A one-dimensional complex A₂B with contact forces

The real line holds two bosons A of mass 3 and charge −1 and one particle B of mass 2 and charge 2. H = Σpᵢ²/2mᵢ + Σgᵢⱼδ(xᵢ − xⱼ) over three pairs (ħ = 1), with the charges' products g(AA) = 1 and g(AB) = −2. Is A₂B stable, and where is the bottom E of its spectrum?

Decimal bounds, including those on the margin of stability, are rounded outwards (lower ones down, upper ones up). Percentages come from the printed bounds.

A pair of reduced mass μ has the cusp exp(−κ|x|), with κ = −μg: κ(AA) = −1 × 3/2 = −3/2 and κ(AB) = 2 × 6/5 = 12/5. So AB is bound at −½ × 12/5 × 2 = −12/5.

Hall–Post: the internal kinetic energy is the sum of the pairs' relative ones with weights (mᵢ + mⱼ)/8, and each weight divides that pair's energy. Dropping the AA repulsion leaves E ≥ −2 × (12/5)/(5/8) = −192/25 = −7.6800.

Barta: E is at least the least Hψ/ψ of any positive ψ. The product ψ of the three cusps cancels every δ, and decays in each gap at the rate a = Σκ of the pairs spanning it. With vᵢ = −∂ᵢ ln ψ/mᵢ, the two orderings up to reflection have
ordering | a | v | Hψ/ψ = −Σ½mv² | probability
AAB | 9/10, 24/5 | −3/10, −13/10, 12/5 | −27/200 − 507/200 − 144/25 = −843/100 | 3/11
ABA | 9/10, 9/10 | −3/10, 0, 3/10 | −27/200 − 27/200 = −27/100 | 8/11
The least value, in AAB, proves E ≥ −843/100 = −8.4300. The probabilities go as 1/Πa, halved for ABA with no separate mirror image, and averaging gives E ≤ −549/220 ≤ −2.4954.

The v need not be a gradient. Squaring ∂ᵢ + mᵢvᵢ proves E ≥ −max Σ½mv² whenever the separation speeds of two neighbours, before and after their exchange, add up to at least −2g: −2 for AA and 4 for AB. The optimum rounds to this, with v reversed and negated in mirror images.
ordering | v | Σ½mv²
AAB | −0.06, −1.06, 1.7 | 4.5808
ABA | −1.24, 0, 1.24 | 4.6128
In AAB, for instance, AA has 2 × (−1) = −2 and AB has 2.76 + 1.24 = 4 with ABA. Hence E ≥ −4.6128.

For an upper bound, let the rate in a gap depend freely on the two groups that it separates: a = 2.1 for A–AB and 4.2 for B–A₂.
ordering | probability | v | Σ½mv² | contacts Σga
AAB | 0.5000 | −0.7, −0.7, 2.1 | 5.880 | 2.1 − 8.4 = −6.3
ABA | 0.5000 | −0.7, 0, 0.7 | 1.470 | −4.2 − 4.2 = −8.4
The unrounded entries give E ≤ −3.6750, and sums of 3, 8 and 24 such functions, with identical particles told apart and then symmetrized, give −3.8568, −3.8979 and −3.9051 (0.50 s).

Against E ≤ −3.9051, relative gaps are 97% for Hall–Post, 116% for Barta and 18% for the unrounded v, whose bound is −4.5908 (4 ms). Dropping the AA repulsion lowers that to −5.334. Uncertified, the optimum's multipliers (and the trial state) give probability 0.686 (0.555) to AAB and 0.314 (0.445) to ABA, while ⟨δ⟩ is 0.14 (0.89) for AA and 2.33 (2.17) for AB.

Thresholds are −12/5 for A + AB and 0 for B + A₂. So A₂B is stable, by at least 1.5051 and at most 2.1908, against A + AB.